Searching for the best lower bound from a fixed number of operators: 6 electrons in 5 orbitals of acrolein with its H5–C1–C2–C3 dihedral at 80°

Acrolein (C₃H₄O, SMILES C=CC=O, with its heavy atoms numbered from the left), turned about its C1–C2 bond so that the dihedral H5–C1–C2–C3 is 80° (from 0°). Bond lengths in Å: C1–C2 1.33; C3–O 1.20. We keep 6 electrons in 5 delocalized RHF/cc-pVDZ orbitals, named by their main parts, and freeze the other 24. Filled in the mean field: 1 = sp(O), 2 = π(C3–O) + π(C1–C2), 3 = π(C3–O) − π(C1–C2). Empty: 4 = π*(C1–C2) − π*(C3–O), 5 = π*(C1–C2) + π*(C3–O).

Let a_p and b_p remove an up and a down electron from orbital p, and E_pq = a_p†a_q + b_p†b_q. Then H = Σ h_pq E_pq + ½ Σ (pq|rs) (E_pq E_rs − δ_qr E_ps) is defined by these rounded integrals, with h_pq = h_qp and (pq|rs) = (qp|rs) = (rs|pq). Any others are set to zero. That can drop small repulsion integrals. With that and the rounding, this H is only a model of the active space. Energies are in millihartree.
h11 = −3173, h22 = −2497, h33 = −1751, h44 = −1641, h55 = −1680, h12 = 5, h13 = 4, h14 = −10, h15 = −4, h23 = −356, h24 = −191, h25 = 203, h34 = −323, h35 = 124, h45 = 361
(11|11) = 882, (11|22) = 507, (11|33) = 259, (11|44) = 290, (11|55) = 343, (22|22) = 489, (22|33) = 294, (22|44) = 324, (22|55) = 400, (33|33) = 378, (33|44) = 364, (33|55) = 346, (44|44) = 388, (44|55) = 365, (55|55) = 437
(12|12) = 49, (13|13) = 18, (14|14) = 23, (15|15) = 25, (23|23) = 81, (24|24) = 67, (25|25) = 79, (34|34) = 97, (35|35) = 63, (45|45) = 122
(11|12) = −5, (11|13) = −3, (11|14) = 8, (11|23) = 163, (11|24) = 120, (11|25) = −110, (11|34) = 115, (11|35) = −75, (11|45) = −146, (22|15) = 3, (22|23) = 96, (22|24) = 29, (22|25) = −19, (22|34) = 85, (22|35) = −23, (22|45) = −116, (33|14) = −2, (33|23) = −38, (33|24) = −3, (33|25) = −20, (33|34) = −11, (33|35) = 27, (33|45) = 58, (44|23) = −18, (44|25) = 5, (44|34) = −29, (44|35) = −5, (44|45) = 29, (55|14) = −2, (55|15) = 2, (55|23) = 5, (55|24) = −35, (55|25) = 22, (55|34) = 48, (55|35) = 32, (55|45) = −39
(12|13) = 29, (12|14) = 32, (12|15) = −32, (13|14) = 20, (13|15) = −20, (14|15) = −24, (14|23) = 3, (14|24) = 2, (14|25) = −2, (14|34) = 2, (14|35) = −2, (14|45) = −2, (15|45) = −2, (23|24) = 47, (23|25) = −26, (23|34) = 39, (23|35) = −43, (23|45) = −78, (24|25) = −55, (24|34) = −2, (24|35) = −45, (24|45) = −10, (25|34) = −32, (25|35) = 6, (25|45) = −16, (34|35) = 30, (34|45) = −58, (35|45) = 32

E₀ is the lowest energy of this finite-basis H for 6 electrons with total spin 0. ⟨H⟩ is linear in the moments γ_pq = ⟨E_pq⟩ and Γ(pq|rs) = ⟨E_pq E_rs⟩ − δ_qr γ_ps, the spin-free one- and two-electron reduced density matrices (RDMs). As H is real, we can take the state to be real, with γ_pq = γ_qp and Γ(pq|rs) = Γ(rs|pq) = Γ(qp|sr). Minimizing ⟨H⟩ over all values of the moments that meet a chosen set of necessary conditions is a semidefinite program, and gives a lower bound (the variational 2-RDM method, or bootstrap).

Our operators are the excitations E_pq, the triplet excitations M_pq = √6 b_p†a_q, the singlet pairs S_pq = b_q a_p + b_p a_q, the triplet pairs T_pq = √6 a_q a_p, the hole pairs S† and T†, and c_p = √2 a_p and c†. The square roots only clear fractions. Averaging a state over all directions of its spin leaves γ and Γ unchanged, so we always do so, for trial states too. Then γ and Γ determine the averages of our operators' products. Normal ordering gives
⟨E_pq†E_rs⟩ = δ_pr γ_qs + Γ(qp|rs)
⟨M_pq†M_rs⟩ = 3δ_pr γ_qs − Γ(qp|rs) − 2Γ(qs|rp)
⟨S_pq†S_rs⟩ = Γ(pr|qs) + Γ(ps|qr)
For holes, add 2δ_pq w_rs + 2δ_rs w_pq − δ_ps w_rq − δ_rq w_ps to each Γ(pq|rs), where w = δ − γ.

The N-representability conditions that we impose are:
- Sum rules, two for the number of electrons and one for the total spin: Σ γ_pp = 6, Σ_r Γ(pq|rr) = 5γ_pq and Σ_r Γ(pr|rq) = −γ_pq.
- Box bounds: 0 ≤ γ_pp ≤ 2, 0 ≤ Γ(pp|qq) ≤ 4, and any other γ is within ±1 and Γ within ±2.
- ⟨A†A⟩ ≥ 0 for each single operator A above.
- The square O†O has ⟨O†O⟩ ≥ 0 for every real combination O of the operators in a chosen basis, so that their moment matrix ⟨A†B⟩ is positive semidefinite. It has a block for each type of operator, and the constant 1 counts as type E. Complete blocks give the P (S, T), Q (S†, T†) and G (E, M) conditions.

This H is small enough to diagonalize, so we do that first. To make a trial state, we take the main kets of the exact lowest state, and optimize and round their amplitudes. This trial state, which we don't normalize, gives an upper bound. In its kets, pq creates the singlet pair a_p†b_q† + a_q†b_p†, and pp creates a_p†b_p†.
ψ = 100|11 22 33⟩ − 21|11 22 44⟩ − 8|11 33 55⟩ − 7|11 22 45⟩ − 7|11 23 45⟩ − 7|11 33 44⟩ − 6|11 22 55⟩ + 6|11 33 45⟩ − 4|11 22 34⟩ + 4|11 44 55⟩ − 2|11 24 33⟩ + 2|11 25 33⟩ − 2|11 25 34⟩ + |11 34 55⟩ − |22 33 44⟩ + |22 33 45⟩ − |22 33 55⟩
Its energy is U ≈ −9205.801, and its correlation energy, counted from its first ket, is 57. The orbitals hold 2.00, 1.95, 1.88, 0.13 and 0.05 electrons, each rounded separately. By the gap we mean U minus the lower bound, and by a gain or loss a rise or fall of the lower bound. We also solve with complete blocks beforehand, and use that bound and E₀ to judge our progress and decide when to stop.

We start with the operators that come nearest to annihilating ψ, those whose ⟨A†A⟩ in ψ is under 0.5 times its average over all states with this number and spin:
Block E: all but the constant, E11, E22, E33, E41, E42, E43, E51, E52 and E53
Block M: all but M41, M42, M43, M51, M52 and M53
Block S: all but S11, S12, S13, S22, S23 and S33
Block S†: all but S44†, S45† and S55†
Block T: all but T12, T13 and T23
Block T†: all but T45†
Block c: c4, c5
Block c†: c1†, c2†, c3†
The bound is then −10689.

We may add 15 operators, and want the smallest gap. We first choose them greedily. At each step we look for single operators or small groups that would rule out the current minimizer, and shortlist them, mainly by cheap estimates that use ψ. We try each candidate by solving again, and keep the one that raises the bound most per operator. Those that we show or work through are picked afterwards: the winner, and a sample that favours large gains and violations. Choices are made before rounding, and ties or very near ties are broken arbitrarily. Gains, losses and computed bounds follow from the rounded gaps, so a very small gain or loss shows as zero. Moments, matrix entries, weights and other diagnostics are each rounded from unrounded values, so they can disagree in the last digits, or show as zero when small. Numbers are computed in floating point unless they are called proved. Proved bounds are rounded outwards, and the windows between them come from the printed numbers, as do percentages. By the minimizer we mean the optimal moments, taken near their analytic centre if they aren't unique.

The dual solution is a certificate: it writes ⟨H⟩ as the bound plus nonnegative terms, such as weighted squares. A term's slack is its value in ψ, so the slacks add up to the gap and show where the bound, or ψ, falls short. In a tight certificate, an operator's square can therefore have a large weight only if the operator nearly annihilates ψ. A certificate's split into squares isn't unique, so squares that we quote in different places can come from different splits.

Step 1. The gap is 1483. We try 39 candidates, and show 10.
Slack in each block or other part of the certificate, leaving out any that rounds to zero: box bounds 1434, single operators 6, E 10, M 11, S 4, S† 16, T 1, T† 1.
Terms with most slack, taking at most one from each block: 110(2 − Γ(24|25)) has 207; 90(2 − Γ(24|35)) has 165; 97(2 + Γ(34|34)) has 156.
(a) The minimizer has Γ(14|24) = −2 (0.00 in ψ; coefficient 4 in ⟨H⟩, counting every term with this moment) and Γ(24|24) = −2 (−0.13 in ψ; coefficient 67 in ⟨H⟩). For A = M14, B = M24 and C = M42,
⟨A†A⟩ = 3γ44 − 2Γ(11|44) − Γ(14|41) = 0
⟨A†B⟩ = −2Γ(12|44) − Γ(14|42) = 0, ⟨B†B⟩ = 3γ44 − 2Γ(22|44) − Γ(24|42) = 0
⟨A†C⟩ = −3Γ(14|24) = 6, ⟨B†C⟩ = −3Γ(24|24) = 6, ⟨C†C⟩ = 3γ22 − 2Γ(22|44) − Γ(24|42) = 6
So O = A + B − C has ⟨O†O⟩ = −18, against 4.8 in ψ.
Adding M42 would constrain Γ(24|25), Γ(24|35), Γ(24|24), Γ(25|34) and 4 more, whose box-bound terms have slack 207 + 165 + 125 + 124 + 28 = 649. It gains 524.
(b) The minimizer has Γ(14|14) = −2 (−0.02 in ψ; coefficient 23 in ⟨H⟩), γ11 = 2, γ44 = 0 and Γ(14|41) = 0. For O = E14 + 0.6 E41,
⟨O†O⟩ = [γ44 + Γ(14|41)] + 0.36[γ11 + Γ(14|41)] + 1.2Γ(14|14) = 0.00 + 0.72 − 2.40 = −1.68, against 0.65 in ψ.
Adding E41 would constrain Γ(14|15), Γ(14|14), Γ(14|24), Γ(14|25) and 3 more, whose box-bound terms have slack 95 + 46 + 8 + 8 + 20 = 177. It gains 188.
(c) The minimizer has Γ(14|15) = 2 (0.02 in ψ; coefficient −48 in ⟨H⟩) and Γ(24|25) = 2 (0.11 in ψ; coefficient −110 in ⟨H⟩). For A = S45†, B = S11† and C = S22†,
⟨A†A⟩ = 2 − γ44 − γ55 + Γ(44|55) + Γ(45|54) = 2
⟨A†B⟩ = 2Γ(14|15) = 4, ⟨B†B⟩ = 4 − 4γ11 + 2Γ(11|11) = 0
⟨A†C⟩ = 2Γ(24|25) = 4, ⟨B†C⟩ = 2Γ(12|12) = 0, ⟨C†C⟩ = 4 − 4γ22 + 2Γ(22|22) = 0
So O = A − 0.8B − 0.8C has ⟨O†O⟩ = −11, against 1.5 in ψ.
Adding S45† would constrain Γ(24|25), Γ(24|35), Γ(25|34), Γ(34|35) and 4 more, whose box-bound terms have slack 207 + 165 + 124 + 112 + 115 = 723. It gains 691.
Gains from other candidates: E52 → 469; M43 → 535; M52 → 574; S22 → 484; S33 → 411; c1 and c3 → 19; c3 → 4.
We keep S45†. The new certificate has S45† in the square of S23† + 0.86 S22† − 0.47 S33† − 0.38 S45† + …, with weight 83, and its cross terms with S45† supply all of the coefficient −64 of Γ(25|34) in ⟨H⟩.

Step 2. The gap is 792. We try 34 candidates, and show 14.
Slack by part: box bounds 752, E 9, M 16, S 3, S† 12.
(a) The minimizer has Γ(14|24) = −2 (0.00 in ψ; coefficient 4 in ⟨H⟩) and Γ(14|34) = −2 (0.00 in ψ; coefficient 4 in ⟨H⟩). For A = S12†, B = S13† and C = S44†,
⟨A†A⟩ = 2 − γ11 − γ22 + Γ(11|22) + Γ(12|21) = 0
⟨A†B⟩ = −γ23 + Γ(11|23) + Γ(12|31) = 0, ⟨B†B⟩ = 2 − γ11 − γ33 + Γ(11|33) + Γ(13|31) = 0.00
⟨A†C⟩ = 2Γ(14|24) = −4, ⟨B†C⟩ = 2Γ(14|34) = −4, ⟨C†C⟩ = 4 − 4γ44 + 2Γ(44|44) = 3.82
So O = A + B + C has ⟨O†O⟩ = −12, against 3.7 in ψ.
Adding S44† would constrain Γ(34|34), Γ(24|24), Γ(14|14), Γ(14|24) and 2 more, whose box-bound terms have slack 156 + 125 + 46 + 8 + 16 = 351. It gains 366.
(b) The minimizer has Γ(35|35) = −2 (−0.11 in ψ; coefficient 63 in ⟨H⟩), Γ(25|25) = −2 (−0.16 in ψ; coefficient 79 in ⟨H⟩), γ22 = 1.95, γ33 = 1.95, γ55 = 0.04, Γ(22|22) = 1.92, Γ(23|23) = −0.03, Γ(33|33) = 1.92 and Γ(55|55) = 0.03. For O = S22† + S33† + S55†,
⟨O†O⟩ = [4 − 4γ22 + 2Γ(22|22)] + [4 − 4γ33 + 2Γ(33|33)] + [4 − 4γ55 + 2Γ(55|55)] + 4Γ(23|23) + 4Γ(25|25) + 4Γ(35|35) = 0.04 + 0.04 + 3.90 − 0.12 − 8.00 − 8.00 = −12.14, against 3.1 in ψ.
Adding S55† would constrain Γ(25|25), Γ(35|35), Γ(15|15) and Γ(25|35), whose box-bound terms have slack 145 + 119 + 50 + 24 = 338. It gains 336.
(c) The minimizer has Γ(14|34) = −2 (0.00 in ψ; coefficient 4 in ⟨H⟩), γ44 = 0.07, Γ(11|44) = 0.14, Γ(14|41) = −0.07, Γ(33|44) = 0.06 and Γ(34|43) = −0.02. For O = M14 − 0.6 M43,
⟨O†O⟩ = [3γ44 − 2Γ(11|44) − Γ(14|41)] + 0.36[3γ33 − 2Γ(33|44) − Γ(34|43)] + 3.6Γ(14|34) = 0.00 + 2.07 − 7.20 = −5.13, against 2.0 in ψ.
Adding M43 would constrain Γ(34|34), Γ(24|35), Γ(14|34), Γ(14|35) and Γ(24|34), whose box-bound terms have slack 156 + 48 + 8 + 8 + 8 = 228. It gains 221.
Gains from other candidates: E41 → 76; E52 → 193; E53 → 190; M41 → 75; M52 → 199; S11 and S33 → 375; S12 → 8; S22 → 263; S22 and S33 → 551; S33 → 283; T45† → 60.
We keep S44†. To see why S33† and S44† go together, note that S33†|11 22 44⟩ = S44†|11 22 33⟩. These kets have amplitudes −21 and 100 in ψ, so they cancel in S33† + 0.21 S44†. Its square averages to 0.051 in ψ, against 0.22 for S33† alone. The new certificate has S44† in the square of S33† + 0.69 S22† + 0.32 S44† + 0.24 S11† + …, with weight 75, and its cross terms with S44† supply all of the coefficient 97 of Γ(34|34) in ⟨H⟩.

Step 3. The gap is 426. We try 33 candidates, and show 11.
Terms with most slack: 79(2 + Γ(25|25)) has 145; 63(2 + Γ(35|35)) has 119; 25(2 + Γ(15|15)) has 50.
(a) The minimizer has Γ(35|35) = −2 (−0.11 in ψ; coefficient 63 in ⟨H⟩), γ33 = 1.85, γ55 = 0.07, Γ(33|55) = 0.08 and Γ(35|53) = −0.04. For O = M35 − 0.6 M53,
⟨O†O⟩ = [3γ55 − 2Γ(33|55) − Γ(35|53)] + 0.36[3γ33 − 2Γ(33|55) − Γ(35|53)] + 3.6Γ(35|35) = 0.09 + 1.95 − 7.20 = −5.16, against 1.7 in ψ.
Adding M53 would constrain Γ(35|35), Γ(24|35), Γ(25|35) and Γ(14|35), whose box-bound terms have slack 119 + 48 + 24 + 8 = 199. It gains 165.
(b) The minimizer has Γ(14|35) = 2 (0.00 in ψ; coefficient −4 in ⟨H⟩), γ11 = 2.00 and Γ(14|41) = −0.16. For O = E35 − 0.6 E41,
⟨O†O⟩ = [γ55 + Γ(35|53)] + 0.36[γ11 + Γ(14|41)] − 1.2Γ(14|35) = 0.03 + 0.66 − 2.40 = −1.71, against 0.71 in ψ.
Adding E41 would constrain Γ(14|25) and Γ(14|35), whose box-bound terms have slack 8 + 8 = 16. It gains 16.
(c) The minimizer has γ44 = 0.16 and Γ(14|53) = 0.00. For O = E14 − E35 − E53,
⟨O†O⟩ = [γ44 + Γ(14|41)] + [γ55 + Γ(35|53)] + [γ33 + Γ(35|53)] − 2Γ(14|53) − 2Γ(14|35) + 2Γ(35|35) = 0.00 + 0.03 + 1.81 + 0.00 − 4.00 − 4.00 = −6.16, against 1.7 in ψ.
Adding E53 would constrain Γ(35|35), Γ(24|35), Γ(25|35) and Γ(14|35), whose box-bound terms have slack 119 + 48 + 24 + 8 = 199. It gains 184.
Gains from other candidates: E52 → 193; M42 → 20; M51 → 61; M52 → 183; M52 and M53 → 312; S22 → 144; S23 → 26; S55† → 341.
We keep S55†.

In tables, O combines the new operators, and perhaps some already in the basis, so that its square has a negative average at the minimizer.

Steps 4 to 12, showing only what we keep:
step | gap | add | O | ⟨O†O⟩ | in ψ | gain
4 | 85.1 | T45† | T12† + T13† − 0.9 T45† | −10 | 4.4 | 57.8
5 | 27.26 | E42 | E35 − 0.3 E42 | −0.094 | 0.10 | 6.84
6 | 20.42 | S33 | S55 + 0.8 S44 + 0.3 S33 | −0.26 | 0.093 | 4.81
7 | 15.61 | S22 | S55 + 0.7 S44 + 0.2 S22 + 0.2 S33 | −0.14 | 0.021 | 4.36
8 | 11.25 | S23 | S45 − 0.2 S23 − 0.1 S22 + 0.06 S33 | −0.031 | 0.020 | 3.74
9 | 7.51 | E43 | E34 + 0.7 E25 + 0.6 E23 − 0.5 E54 + 0.2 E43 | −0.029 | 0.035 | 0.91
10 | 6.60 | E52 | E25 + 0.9 E34 + 0.5 E23 − 0.3 E54 + 0.2 E43 + 0.15 E52 | −0.020 | 0.048 | 0.77
11 | 5.83 | E53 | E24 − E35 + 0.2 E42 − 0.2 E53 | −0.034 | 0.026 | 0.58
12 | 5.25 | E22, E33 | (no short one found with round coefficients and a sizeable violation) | – | – | 0.78

With 13 operators added, the bound is −9210.27 and the gap is 4.47. We stop here, because the gap is already small enough. From now on we allow only 13 operators, instead of 15.

Later choices can make earlier ones redundant, so we next try swaps. We take out each of the added operators in turn, try up to 20 likely others in its place, and list the best of them. For up to seven rounds we make the best swap, unless it gains very little. After the first round, a table may show only the best swap and a random sample of the others.

Swap 1. The gap is 4.47.
Slack by part: E 2.03, M 0.90, S 0.58, S† 0.75, T† 0.21.
Terms with most slack: the square of E25 + 0.72 E34 + 0.49 E23 − 0.43 E45 + … with weight 50 has 1.2; the square of M33 + 0.69 M55 + 0.69 M44 − 0.62 M23 + … with weight 32 has 0.8.
take out | gap without it | put in | gap then
E22 | 5.18 | 1 | 4.41
E33 | 5.08 | 1 | 4.64
E42 | 4.80 | M52 | 4.52
E43 | 4.66 | M52 | 4.37
E52 | 4.69 | M52 | 4.37
E53 | 4.74 | M52 | 4.47
S22 | 5.01 | M52 | 4.61
S23 | 5.02 | M52 | 4.77
S33 | 5.77 | M52 | 5.57
S44† | 51.4 | M41 | 6.79
S45† | 101.5 | S11 | 8.29
S55† | 55.3 | M51 | 6.86
T45† | 4.56 | M52 | 4.20
We swap T45† for M52.

Swap 2. The gap is 4.20.
take out | gap without it | put in | gap then
E43 | 4.41 | M43 | 3.77
E53 | 4.52 | M43 | 4.04
S22 | 4.64 | M43 | 3.99
S44† | 51.4 | M41 | 6.72
S45† | 101.3 | S11 | 8.06
S55† | 55.1 | M51 | 6.64
Without E43, the minimizer has Γ(24|35) = 0.25 (0.17 in ψ; coefficient −90 in ⟨H⟩) and Γ(25|25) = −0.23 (−0.16 in ψ; coefficient 79 in ⟨H⟩). For A = M25, B = M34, C = M43 and D = M52,
⟨A†A⟩ = 3γ55 − 2Γ(22|55) − Γ(25|52) = 0.141
⟨A†B⟩ = −2Γ(23|45) − Γ(25|43) = −0.095, ⟨B†B⟩ = 3γ44 − 2Γ(33|44) − Γ(34|43) = 0.324
⟨A†C⟩ = −2Γ(24|35) − Γ(25|34) = −0.50, ⟨B†C⟩ = −3Γ(34|34) = 1.23, ⟨C†C⟩ = 3γ33 − 2Γ(33|44) − Γ(34|43) = 5.59
⟨A†D⟩ = −3Γ(25|25) = 0.68, ⟨B†D⟩ = −2Γ(24|35) − Γ(25|34) = −0.50, ⟨C†D⟩ = −2Γ(23|45) − Γ(25|43) = −0.09, ⟨D†D⟩ = 3γ22 − 2Γ(22|55) − Γ(25|52) = 5.78
So O = A − B + 0.3C − 0.2D has ⟨O†O⟩ = −0.11, against 0.069 in ψ.
We swap E43 for M43.

Swap 3. The gap is 3.77.
take out | gap without it | put in | gap then
E22 | 4.86 | 1 | 3.65
E42 | 5.13 | E43 | 4.10
M43 | 4.41 | E43 | 4.20
S23 | 5.38 | E43 | 4.21
S45† | 102.1 | S11 | 8.59
We swap E22 for the constant.

Swap 4. The gap is 3.65.
take out | gap without it | put in | gap then
E42 | 4.99 | E43 | 4.00
E52 | 4.12 | M42 | 3.61
E53 | 5.03 | E43 | 3.96
M43 | 4.28 | E43 | 4.12
M52 | 4.48 | M53 | 4.25
S23 | 5.25 | E43 | 4.11
We swap E52 for M42.

Swap 5. The gap is 3.61.
take out | gap without it | put in | gap then
1 | 5.01 | E11 | 3.65
E33 | 4.95 | E22 | 4.03
E42 | 5.30 | E43 | 4.14
E53 | 5.19 | E43 | 4.04
M42 | 4.12 | E52 | 3.65
M43 | 4.68 | E52 | 4.24
M52 | 4.91 | E52 | 4.41
S22 | 4.29 | M53 | 3.62
S23 | 5.29 | M53 | 3.71
S33 | 8.08 | M53 | 5.51
S44† | 53.2 | M41 | 8.54
S45† | 101.1 | M41 | 7.78
S55† | 55.2 | M51 | 6.28
These swaps would gain very little, if anything, so we stop.

A greedy search favours the blocks that it has already opened. So for each block that lacks more than 5 operators at the start, we also try filling it first, and using the others only once it stops gaining. In both stages we undo any last steps that gain little per operator. These are the operators picked, with the gap after each:
Block E first: E42 → 980; E43 → 598; E52 → 414; E41 → 268.5; E53 → 139.0; E51 → 88.4; E22 and E33 → 43.8; the constant → 43.0; S33 → 26.94; S22 → 14.82; S23 → 9.06; S11 → 7.76.
Block M first: M52 → 909; M43 → 589; M42 → 395; M41 → 253.9; M53 → 134.7; M51 → 84.1; S33 → 53.7; E11 and E33 → 19.08; E53 → 14.98; E43 → 12.22; E42 → 9.41; the constant → 7.34.
Block S first: S22 → 999; S33 → 600; S23 → 318; S11 → 118.2; S13 → 108.4; S12 → 100.1; T45† → 41.0; S45† → 28.82; S44† → 21.83; E42 → 14.60; S55† → 7.23; E43 → 6.35; E52 → 5.58.
We also try a beam search, with a tighter shortlist. It extends each basis by only its most promising candidates, and keeps the best four such bases of each size, counting those with equal gaps as one. It picks these, with the gap after each: S45† → 792; S44† → 426; S55† → 85.1; E42 → 28.68; E53 → 18.07; S33 → 13.61; S22 → 10.21; S23 → 6.69; E52 → 5.72; E22 and E33 → 4.73; M43 and M52 → 3.77.

We can also work downwards, by completing blocks and then repeatedly dropping the new operators that the certificate needs least, until few enough are left:
blocks completed | new operators | gap with them all | left after pruning | gap
all | 34 | 2.521 | 1, E33, E42, E43, E53, M43, M52, S22, S23, S33, S44†, S45†, S55† | 3.70

The best choice that we kept is the constant, E33, E42, E53, M42, M43, M52, S22, S23, S33, S44†, S45† and S55†, with a gap of 3.61 against the greedy 4.47. It has 9 operators in common with the greedy choice.

Completing every block, which gives all of P, Q and G, would leave a gap of 2.521. Adding the T1 and T2 conditions as well, ⟨O†O + OO†⟩ ≥ 0 for every cubic O, would leave 0.651.

The sum-of-squares certificate for the conditions that we chose, rounded to rational numbers and verified in exact arithmetic, proves E₀ ≥ −9209.41. These are some of its main squares:
weight | operator | slack
91 | S45 − 0.44 S34 + 0.29 S44 − 0.13 S23 + … | 0.30
67 | S34† + 0.35 S35† − 0.28 S33† + 0.24 S15† + … | 0.25
55 | E45 + 0.9 E33 + 0.74 E35 − 1.83 + … | 0.51
55 | S22† + 0.67 S23† + 0.32 S33† − 0.21 S35† + … | 0.13
43 | M25 − 0.54 M24 + 0.28 M22 + 0.23 M45 + … | 0.29
31 | S55 + 0.83 S44 + 0.25 S33 + 0.15 S22 + … | 0.13
Note that S45|11 23 45⟩ = −2 S23|11 22 33⟩ and S45|11 25 34⟩ = S23|11 22 33⟩. In ψ, |11 23 45⟩, |11 25 34⟩ and |11 22 33⟩ have amplitudes −7, −2 and 100, so they cancel in S45 − 0.12 S23. Its square averages to 0.033 in ψ, against 0.061 for S45 alone.
Since S34† puts an electron into the nearly full π(C3–O) − π(C1–C2), it nearly annihilates ψ, and its square averages to only 0.023 there.
Since E45 takes an electron from the nearly empty orbital 5, it nearly annihilates ψ, and its square averages to only 0.077 there.

With the trial state, we have proved −9209.41 ≤ E₀ ≤ −9205.80, a window of 3.61, or 6.3% of ψ's correlation energy. Our earlier diagonalization gave E₀ ≈ −9206.45, so the lower bound is off by 2.96 and the upper by 0.65.